Ground-state bootstrap of a soft mode with two components

On the whole of ℝ², with ħ = 1, H = ½(p_x² + p_y²) + V and
  V = (x² + y²) + 0.1(x² + y²)² + x²y² − x².
Bound the ground energy E₀ on both sides.

Bounds, including derived ones, are rounded outwards (lower ones down, upper ones up). Widths, growth factors and percentages come from the printed numbers, and keep two significant digits.

Expanded, V = 0.1x⁴ + 1.2x²y² + 0.1y⁴ + y². The ground state is invariant under y → −y and x → −x. The partial derivatives of V are
  V_x = 0.4x³ + 2.4xy²
  V_y = 2.4x²y + 0.4y³ + 2y
Stationarity, ⟨[H, O]⟩ = 0, gives
  O = xp_x: ⟨p_x²⟩ = 0.4⟨x⁴⟩ + 2.4⟨x²y²⟩
  O = yp_y: ⟨p_y²⟩ = 2.4⟨x²y²⟩ + 0.4⟨y⁴⟩ + 2⟨y²⟩
So E₀ = ⟨ε⟩, with ε = 0.3x⁴ + 3.6x²y² + 0.3y⁴ + 2y².

Every state has ⟨O†O⟩ ≥ 0, and the ground state also has ⟨O†[H, O]⟩ ≥ 0, as O cannot lower its energy. For O = ∂_x + W, with a polynomial W, these are ⟨P⟩ ≥ 0 and ⟨N⟩ ≥ 0, where
  P = xV_x + W² − W_x, N = ½V_xx − 2WV_x + 0.5|∇W|², and likewise in the other variables.

From below:
  O = ∂_x + 0.7x: P₁ = 0.4x⁴ + 2.4x²y² + 0.49x² − 0.7
  O = ∂_y + 1.6y: P₂ = 2.4x²y² + 0.4y⁴ + 4.56y² − 1.6
  ε − 0.5P₁ − 0.5P₂ = 0.1x⁴ + 1.2x²y² + 0.1y⁴ − 0.245x² − 0.28y² + 1.15
This equals 0.95 + 1.03x²y² + vᵀGv, where the positive pivots of G's Gaussian elimination show that it is a sum of squares:
  v = (y², x², 1), G = [0.1, 0.085, −0.14; 0.085, 0.1, −0.1225; −0.14, −0.1225, 0.2], pivots ≈ 0.10, 0.028, 0.0036
Hence E₀ ≥ 0.95.

From above:
  O = ∂_x + 1.6x: N₃ = −1.28x⁴ − 7.68x²y² + 0.6x² + 1.2y² + 1.28
  O = ∂_y + 2.3y: N₄ = −11.04x²y² − 1.84y⁴ + 1.2x² − 8.6y² + 3.645
  −ε − 0.36N₃ − 0.23N₄ = 0.1608x⁴ + 1.704x²y² + 0.1232y⁴ − 0.492x² − 0.454y² − 1.29915
This equals −1.73 + 1.44x²y² + vᵀGv:
  v = (y², x², 1), G = [0.1232, 0.132, −0.227; 0.132, 0.1608, −0.246; −0.227, −0.246, 0.43085], pivots ≈ 0.12, 0.019, 0.012
Hence E₀ ≤ 1.73.

From below:
  O = ∂_x + 0.73x + 0.1x³ + 0.54xy²: P₅ = 0.01x⁶ + 0.108x⁴y² + 0.2916x²y⁴ + 0.546x⁴ + 3.1884x²y² + 0.2329x² − 0.54y² − 0.73
  O = ∂_x + 0.72x + 0.12x³ + 0.52xy²: N₆ = −0.096x⁶ − 0.992x⁴y² − 2.496x²y⁴ − 0.5112x⁴ − 2.728x²y² + 0.1352y⁴ + 0.8592x² + 1.5744y² + 0.2592
  O = ∂_y + 1.5y + 0.51x²y + 0.07y³: P₇ = 0.2601x⁴y² + 0.0714x²y⁴ + 0.0049y⁶ + 3.93x²y² + 0.61y⁴ − 0.51x² + 4.04y² − 1.5
  O = ∂_y + 1.5y + 0.51x²y + 0.07y³: N₈ = −2.448x⁴y² − 0.744x²y⁴ − 0.056y⁶ + 0.13005x⁴ − 8.6127x²y² − 1.45795y⁴ + 1.965x² − 5.085y² + 2.125
  ε − 0.588P₅ − 0.0653N₆ − 0.635P₇ − 0.0687N₈ = 0.0003888x⁶ + 0.0042877x⁴y² − 0.0026982x²y⁴ + 0.0007357y⁶ + 0.003398925x⁴ − 0.00049831x²y² + 0.003982605y⁴ − 0.00419646x² − 0.00134882y² + 1.21882674
This equals 1.217 + 0.0003888x⁶ + Σ vᵀGv:
  v = (y², x², 1), G = [0.003982605, −0.000249155, −0.00067441; −0.000249155, 0.003398925, −0.00209823; −0.00067441, −0.00209823, 0.00182674], pivots ≈ 0.0040, 0.0034, 3.6×10⁻⁴
  v = (y³, x²y), G = [0.0007357, −0.0013491; −0.0013491, 0.0042877], pivots ≈ 7.4×10⁻⁴, 0.0018
Hence E₀ ≥ 1.217.

Give weight 1 to x and y and weight 2 to each momentum. Both conditions, for all O up to a total weight, and stationarity, for products of two such O, form a semidefinite program in the moments. Its least and greatest ⟨H⟩ bound E₀, and its duals are checked exactly. The width between the bounds is relative to the zero-point energy, E₀ − min V ≈ 1.23.

constraints | free moments | lower | upper | width | seconds
⟨V⟩ with position moments only | 5 | −0.0001 | none | — | 0.04
weight 2, without ⟨O†[H, O]⟩ ≥ 0 | 5 | 0.99 | none | — | 0.03
weight 2 (8 operators) | 5 | 0.99 | 1.69 | 0.57 | 0.06
weight 3 (16 operators) | 10 | 1.2240 | 1.248 | 0.020 | 0.09
weight 4 (30 operators) | 16 | 1.225856 | 1.22611 | 2.1×10⁻⁴ | 0.1
weight 5 (50 operators) | 25 | 1.22586670 | 1.22586709 | 3.2×10⁻⁷ | 0.3
weight 6 (80 operators) | 35 | 1.22586673 | 1.22586674 | 8.1×10⁻⁹ | 0.8

Trial states give E₀ ≤ 1.237 (Hartree product) and E₀ ≤ 1.22586674 (44 oscillator states a variable). The bootstrap's upper bound passes the first at weight 4.

With constraints left out at weight 4, each bound's distance from the opposite end of the best interval, [1.22586673, 1.22586674], grows by the factor in brackets:

restriction | lower | upper
momenta appear in no product | 1.2209 (×460) | 1.56 (×1400)
no O above weight 2 mixes variables | 1.215 (×1000) | 1.269 (×180)
⟨O†[H, O]⟩ ≥ 0 only to weight 3, stationarity kept | 1.2240 (×170) | 1.248 (×91)
no O of weight 4 acts on x | 1.22512 (×70) | 1.244 (×75)
no O of weight 4 acts on y | 1.22546 (×38) | 1.243 (×70)

The same constraints bound other means. The further columns are uncertified.

mean of | certified at weight 4 | a loose optimum at weight 2, without ⟨O†[H, O]⟩ ≥ 0 | Hartree product state
x² | [0.47634, 0.47716] | 0.7604 | 0.46
y² | [0.27595, 0.27623] | 0.32 | 0.27
x²y² | [0.11381, 0.11418] | 0 within 10⁻⁴ | 0.13
x⁴ | [0.6491, 0.6509] | 0.8220 | 0.61
p_x² | [0.53340, 0.53377] | 0.33 | 0.54

The loose optimum has ⟨x⁴⟩/⟨x²⟩² = 1.42, while the true ratio is in [2.850, 2.869]. O = x − 0.02x³ − 0.07xy² has zero mean, ⟨O[H, O]⟩ ≤ 0.4555 and ⟨O²⟩ ≥ 0.4357, so E₁ − E₀ ≤ 1.046 (diagonalization gives 1.043). A Gaussian with variances 0.46 and 0.27 gives E₀ ≤ 1.2391, above the best upper bound by 1.1% of the zero-point energy.